Slowest relaxation of exchange of quanta between equally spaced levels

N particles react by
A + C ⇌ 2B, k = 3 forward, 18 back
A + D ⇌ B + C, k = 2 forward, 6 back
B + D ⇌ 2C, k = 6 forward, 3 back
at rates k·nn′/N, or k·n(n − 1)/N for like reactants. Bound the master equation's least nonzero decay rate Δ, over all compositions, as N → ∞.

All bounds are rounded outwards (lower ones down, upper ones up). The percentage width comes from the printed bounds.

Write dp/dt = −Hp/N. Detailed balance holds at A:B:C:D = 3:1:2:2, so H is similar to a sum of positive terms hᵢⱼ, one for each pair of particles. It conserves n(B) + 2n(C) + 3n(D). Two particles: H = [[3,−36], [−3,36]] on AC,BB; H = [[2,−6], [−2,6]] on AD,BC; H = [[6,−6], [−6,6]] on BD,CC; and H = 0 on any other pair. So a pair term has norm 39.

Upper bounds. The fractions obey a′ = −3ac − 2ad + 18b² + 6bc, b′ = 6ac + 2ad − 36b² − 6bc − 6bd + 3c², c′ = −3ac + 2ad + 18b² − 6bc + 12bd − 6c², d′ = −2ad + 6bc − 6bd + 3c². Near an equilibrium, linear observables are eigenfunctions up to an error of order 1/√N, so each nonzero eigenvalue x of the linearized dynamics is at least Δ. Among the species present, its matrix is minus the Jacobian. For absent species it is instead minus the rate matrix of one such particle in that background, which counts as lost when a reaction leaves two of them. A search for equilibria with low x gave these examples. By composition A:B:C:D,
1:0:0:0 has [[0,0,0,0], [0,0,0,0], [0,0,3,0], [0,0,0,2]], x²(x − 2)(x − 3) = 0, so Δ ≤ 2.
0:0:0:1 has [[2,0,0,0], [0,6,0,0], [0,0,0,0], [0,0,0,0]], x²(x − 2)(x − 6) = 0, so Δ ≤ 2.
1:2:24:144 has [[360,−216,−9,2], [−432,1152,−138,10], [−216,−1656,303,−26], [288,720,−156,14]]/171, x²(9747x² − 104253x + 187550) = 0, so Δ ≤ 2.289.
3:1:2:2 has [[10,−48,3,6], [−16,96,−24,0], [2,−48,39,−18], [4,0,−18,12]]/8, x²(8x² − 157x + 570) = 0, so Δ ≤ 4.809.
3:2:8:16 has [[56,−120,−3,6], [−80,288,−54,6], [−8,−216,117,−30], [32,48,−60,18]]/29, x²(841x² − 13891x + 41106) = 0, so Δ ≤ 3.863.

Lower bounds. H² sums products of pair terms that coincide (≥ 0), share one particle (T) or are disjoint (R ≥ 0). If T + tR ≥ κH for n particles and some fixed t, averaging over the n-subsets of N particles gives T + tR(n − 3)/(N − 3) ≥ κH(N − 2)/(n − 2). For large N the left side is at most H², so Δ ≥ κ/(n − 2). For n = 3, κ is the least generalized eigenvalue away from the zero mode. On the classes of connected states on which H acts:
AAC,ABB: H = [[6,−36], [−6,36]], T = [[18,−108], [−18,108]], κ = 3
AAD,ABC,BBB: H = [[4,−6,0], [−4,9,−108], [0,−3,108]], T = [[8,−30,648], [−20,264,−8424], [12,−234,7776]], κ² − 74κ + 126 = 0, κ = 37 − √1243
ABD,ACC,BBC: H = [[8,−6,−12], [−6,12,−36], [−2,−6,48]], T = [[36,24,−360], [24,90,−684], [−60,−114,1044]], 5κ² − 120κ + 222 = 0, κ = (60 − √2490)/5
ACD,BBD,BCC: H = [[5,−36,−12], [−3,48,−6], [−2,−12,18]], T = [[24,−360,36], [−30,936,−288], [6,−576,252]], 11κ² − 306κ + 972 = 0, κ = 3.657
ADD,BCD,CCC: H = [[4,−6,0], [−4,12,−18], [0,−6,18]], T = [[8,−48,108], [−32,156,−324], [24,−108,216]], κ² − 14κ − 12 = 0, κ = 7 − √61
BDD,CCD: H = [[12,−6], [−12,6]], T = [[72,−36], [−72,36]], κ = 6
That proves nothing.
For n = 4, t = 1, κ is the least generalized eigenvalue away from the zero mode. On the worst classes of connected states on which H acts:
AAAC,AABB: H = [[9,−36], [−9,36]], T + R = [[54,−216], [−54,216]], κ = 6
AAAD,AABC,ABBB: H = [[6,−6,0], [−6,12,−108], [0,−6,108]], T + R = [[24,−60,648], [−60,546,−8748], [36,−486,8100]], κ² − 79κ + 264 = 0, κ = (79 − √5185)/2
AABD,AACC,ABBC,BBBB: H = [[10,−6,−12,0], [−6,18,−36,0], [−4,−12,51,−216], [0,0,−3,216]], T + R = [[80,48,−420,2592], [48,252,−1008,7776], [−140,−336,2112,−49248], [12,36,−684,38880]], 2κ³ − 423κ² + 11300κ − 43272 = 0, κ = 4.606
AACD,ABBD,ABCC,BBBC: H = [[10,−36,−12,0], [−6,50,−6,−18], [−4,−12,24,−108], [0,−2,−6,126]], T + R = [[98,−612,−96,1944], [−102,1260,−192,−2376], [−32,−384,942,−11772], [36,−264,−654,12204]], 82κ³ − 10865κ² + 296031κ − 1620768 = 0, κ = 7.346
AADD,ABCD,ACCC,BBBD,BBCC: H = [[8,−6,0,0,0], [−8,17,−18,−108,−24], [0,−6,27,0,−36], [0,−3,0,126,−6], [0,−2,−9,−18,66]], T + R = [[48,−102,108,648,144], [−136,564,−360,−10800,−504], [48,−120,594,1296,−1800], [24,−300,108,11880,−1008], [16,−42,−450,−3024,3168]], 31κ⁴ − 4996κ³ + 223910κ² − 2937156κ + 5632848 = 0, κ = 2.301
ABDD,ACCD,BBCD,BCCC: H = [[16,−6,−12,0], [−12,14,−36,−18], [−4,−6,60,−18], [0,−2,−12,36]], T + R = [[200,−36,−600,324], [−72,198,−900,−108], [−200,−150,2436,−1404], [72,−12,−936,1188]], 17κ³ − 1270κ² + 24822κ − 137664 = 0, κ = 9.879
ACDD,BBDD,BCCD,CCCC: H = [[7,−36,−12,0], [−3,60,−6,0], [−4,−24,24,−36], [0,0,−6,36]], T + R = [[56,−720,−60,432], [−60,2160,−396,216], [−20,−1584,744,−1728], [24,144,−288,1080]], 13κ³ − 980κ² + 19536κ − 60624 = 0, κ = 3.786
ADDD,BCDD,CCCD: H = [[6,−6,0], [−6,18,−18], [0,−12,18]], T + R = [[24,−96,108], [−96,384,−432], [72,−288,324]], κ(κ − 22) = 0, κ = 0
That proves nothing.

Lower bounds on Δ as n grows. Knabe's version uses only the n-particle gap ε and the pair term's norm, and the other columns are κ/(n − 2):
n | largest matrix | gap ε of H ≥ | Knabe (ε − 39)/(n − 2) | t = 0 | t = 1 | t = 100 | seconds
3 | 3 | 7.78 | none | fails (≈ −0.81) | fails (≈ −0.81) | fails (≈ −0.81) | 0.02
4 | 5 | 8.63 | none | none | none | none | 0.03
5 | 6 | 9.867 | none | 0.417 | 0.417 | 0.417 | 0.09
7 | 10 | 12.87 | none | 0.863 | 0.863 | 0.863 | 0.1
10 | 18 | 18 | none | 1.19 | 1.19 | 1.19 | 0.2
15 | 36 | 27.19 | none | 1.44 | 1.44 | 1.44 | 0.4
25 | 91 | 46.44 | 0.323 | 1.63 | 1.63 | 1.63 | 1

So 1.63 ≤ Δ ≤ 2, a width of 19% of the upper bound. A worst state (uncertified) at n = 25, t = 100 has mean composition 4:≈0:5:91%, against 0:0:0:100% for the nearest tied best equilibrium above.